Bottom of the lowest band, from local energies, in a hexagonal lattice with space group P6₃

A particle in the infinite continuum has H = −∇² + V, where

V = −0.6 C₁ + 0.5 C₂ + 0.3 C₃
C₁ = sin 2z
C₂ = [sin x − sin y − sin(x − y)] sin z
C₃ = [sin(2x − y) − sin(x − 2y) − sin(x + y)] sin z

The coordinates are the phases bᵢ·r of the cell's reciprocal basis, so ∇² = ∂x² + ∂x∂y + ∂y² + 0.25∂z², with energies in units of ħ²b₁²/2m. Reciprocal vectors G = (h, j, l) have integer entries, and |G|² = h² + hj + j² + 0.25l². Bound the least energy E₀, which is measured from V's mean.

Bounds are rounded outwards (lower ones down, upper ones up). Percentages come from the printed numbers.

Term by term V ≥ −(0.6×1 + 0.5×3 + 0.3×3) = −3, and subdividing the cell proves V ≥ v = −1.65. To improve on E₀ ≥ −1.65, write H = (∇ + ∇S)†·(∇ + ∇S) + ε, with S real and periodic. Here ε = V + ∇²S − |∇S|² is the local energy of exp(−S). The first term is nonnegative and annihilates exp(−S), so min ε ≤ E₀ ≤ max ε (Barta).

Build S from C₁, C₂ and C₃. Each symmetrized wave C below has −∇²C = tC, so its coefficient in ∇Cᵢ·∇Cⱼ is that in CᵢCⱼ times (tᵢ + tⱼ − t)/2.

wave | t | size at most
C₁ | 1 | 1
C₂ | 1.25 | 3
C₃ | 3.25 | 3
C₄ = cos x + cos y + cos(x − y) | 1 | 3
C₅ = cos 2z | 1 | 1
C₆ = [sin x − sin y − sin(x − y)] cos z | 1.25 | 3
C₇ = [cos x + cos y + cos(x − y)] cos 2z | 2 | 3
C₈ = cos(2x − y) + cos(x − 2y) + cos(x + y) | 3 | 3
C₉ = [sin(2x − y) − sin(x − 2y) − sin(x + y)] cos z | 3.25 | 3
C₁₀ = [sin x − sin y − sin(x − y)] cos 3z | 3.25 | 3
C₁₁ = cos 2x + cos 2y + cos(2x − 2y) | 4 | 3
C₁₂ = [cos(2x − y) + cos(x − 2y) + cos(x + y)] cos 2z | 4 | 3
C₁₃ = cos 4z | 4 | 1
C₁₄ = [cos 2x + cos 2y + cos(2x − 2y)] cos 2z | 5 | 3
C₁₅ = [sin(2x − y) − sin(x − 2y) − sin(x + y)] cos 3z | 5.25 | 3
C₁₆ = cos(3x − y) + cos(2x − 3y) + cos(x + 2y) | 7 | 3
C₁₇ = cos(3x − 2y) + cos(2x + y) + cos(x − 3y) | 7 | 3
C₁₈ = [cos(3x − y) + cos(2x − 3y) + cos(x + 2y)] cos 2z | 8 | 3
C₁₉ = [cos(3x − 2y) + cos(2x + y) + cos(x − 3y)] cos 2z | 8 | 3
C₂₀ = cos 3x + cos 3y + cos(3x − 3y) | 9 | 3
C₂₁ = [cos 3x + cos 3y + cos(3x − 3y)] cos 2z | 10 | 3
C₂₂ = cos(4x − 2y) + cos(2x − 4y) + cos(2x + 2y) | 12 | 3
C₂₃ = [cos(4x − 2y) + cos(2x − 4y) + cos(2x + 2y)] cos 2z | 13 | 3

C₁² = 1/2 − (1/2) C₁₃, so |∇C₁|² = 1/2 + (1/2) C₁₃
C₁C₂ = (1/2) C₆ − (1/2) C₁₀, so ∇C₁·∇C₂ = (1/4) C₆ + (1/4) C₁₀
C₁C₃ = (1/2) C₉ − (1/2) C₁₅, so ∇C₁·∇C₃ = (1/4) C₉ + (1/4) C₁₅
C₂² = 3/4 − (1/2) C₄ − (3/4) C₅ + (1/2) C₇ + (1/2) C₈ − (1/4) C₁₁ − (1/2) C₁₂ + (1/4) C₁₄, so |∇C₂|² = 15/16 − (3/8) C₄ − (9/16) C₅ + (1/8) C₇ − (1/8) C₈ + (3/16) C₁₁ + (3/8) C₁₂ − (5/16) C₁₄
C₂C₃ = −(1/4) C₁₆ + (1/4) C₁₇ + (1/4) C₁₈ − (1/4) C₁₉, so ∇C₂·∇C₃ = (5/16) C₁₆ − (5/16) C₁₇ − (7/16) C₁₈ + (7/16) C₁₉
C₃² = 3/4 − (3/4) C₅ − (1/2) C₈ + (1/2) C₁₂ + (1/2) C₂₀ − (1/2) C₂₁ − (1/4) C₂₂ + (1/4) C₂₃, so |∇C₃|² = 39/16 − (33/16) C₅ − (7/8) C₈ + (5/8) C₁₂ − (5/8) C₂₀ + (7/8) C₂₁ + (11/16) C₂₂ − (13/16) C₂₃

For S = s₁C₁ + s₂C₂ + s₃C₃, ε has mean −0.5 s₁² − 0.9375 s₂² − 2.4375 s₃², and its terms include C₁ times −0.6 − s₁, C₂ times 0.5 − 1.25 s₂ and C₃ times 0.3 − 3.25 s₃.

The coefficients −0.6, 0.4 and 6/65 would make ∇²S cancel V. Tuned for a term-by-term estimate, S = −0.001 C₁ + 0.24 C₂ + 0.092 C₃ gives
ε = −0.0746315 − 0.599 C₁ + 0.2 C₂ + 0.001 C₃ + 0.0216 C₄ + 0.049857 C₅ + 0.00012 C₆ − 0.0072 C₇ + 0.014606 C₈ + 0.000046 C₉ + 0.00012 C₁₀ − 0.0108 C₁₁ − 0.02689 C₁₂ − 0.0000005 C₁₃ + 0.018 C₁₄ + 0.000046 C₁₅ − 0.0138 C₁₆ + 0.0138 C₁₇ + 0.01932 C₁₈ − 0.01932 C₁₉ + 0.00529 C₂₀ − 0.007406 C₂₁ − 0.005819 C₂₂ + 0.006877 C₂₃.
The waves add up to at most 1.8251 in size, so E₀ ≥ −1.900, which is no better than v.

Tuned for the true minimum, S = −0.3 C₁ + 0.3 C₂ + 0.075 C₃ gives
ε = −0.1430859375 − 0.3 C₁ + 0.125 C₂ + 0.05625 C₃ + 0.03375 C₄ + 0.0622265625 C₅ + 0.045 C₆ − 0.01125 C₇ + 0.016171875 C₈ + 0.01125 C₉ + 0.045 C₁₀ − 0.016875 C₁₁ − 0.037265625 C₁₂ − 0.045 C₁₃ + 0.028125 C₁₄ + 0.01125 C₁₅ − 0.0140625 C₁₆ + 0.0140625 C₁₇ + 0.0196875 C₁₈ − 0.0196875 C₁₉ + 0.003515625 C₂₀ − 0.004921875 C₂₁ − 0.0038671875 C₂₂ + 0.0045703125 C₂₃.
Subdivision proves −0.666 ≤ ε ≤ 0.54 everywhere.

Since min ε is concave in S, it can be maximized numerically, and then proved by subdivision. The listed waves join S in order of their terms' sizes in the last ε above. The shortfall is measured from the upper end of −0.3459 ≤ E₀ ≤ −0.3458, which Ritz's method and a Schur complement give in 446 fully symmetric functions (the ground state is positive, so it has that symmetry).

waves in S | rounded coefficients of C₁, C₂, C₃ | E₀ ≥ | relative shortfall | time
C₁, C₂ and C₃ | −0.30, 0.30, 0.075 | −0.666 | 93% | 0.1 s
+ C₆, C₁₀ | −0.32, 0.26, 0.068 | −0.630 | 82% | 0.5 s
+ C₄, C₁₂, C₁₄ | −0.37, 0.32, 0.071 | −0.538 | 56% | 0.8 s
+ C₅, C₈, C₁₁, C₁₈, C₁₉ | −0.40, 0.34, 0.079 | −0.468 | 35% | 4.6 s
+ C₇, C₉, C₁₃, C₁₅, C₁₆, C₁₇, C₂₀, C₂₁, C₂₂, C₂₃ | −0.46, 0.35, 0.082 | −0.409 | 18% | 0.99 s
+ 23 more from the previous row's ε | −0.49, 0.37, 0.087 | −0.380 | 9.9% | 2.0 s

Add one wave to C₁, C₂ and C₃ and optimize again, for six of the 20 others. C₄ with a rounded coefficient of 0.062 gives E₀ ≥ −0.579 (removing 27% of the shortfall), C₅ with −0.015 gives −0.645 (6.6%), C₆ with 0.010 gives −0.632 (11%), C₁₀ with 0.0051 gives −0.633 (10%), C₁₂ with −0.0099 gives −0.608 (18%) and C₁₄ with 0.012 gives −0.593 (23%).

Second-order perturbation theory gives −0.6²×(1/2)/1 − 0.5²×(3/4)/1.25 − 0.3²×(3/4)/3.25 ≈ −0.3508, which is provably too low, by about 1.4% of |E₀|.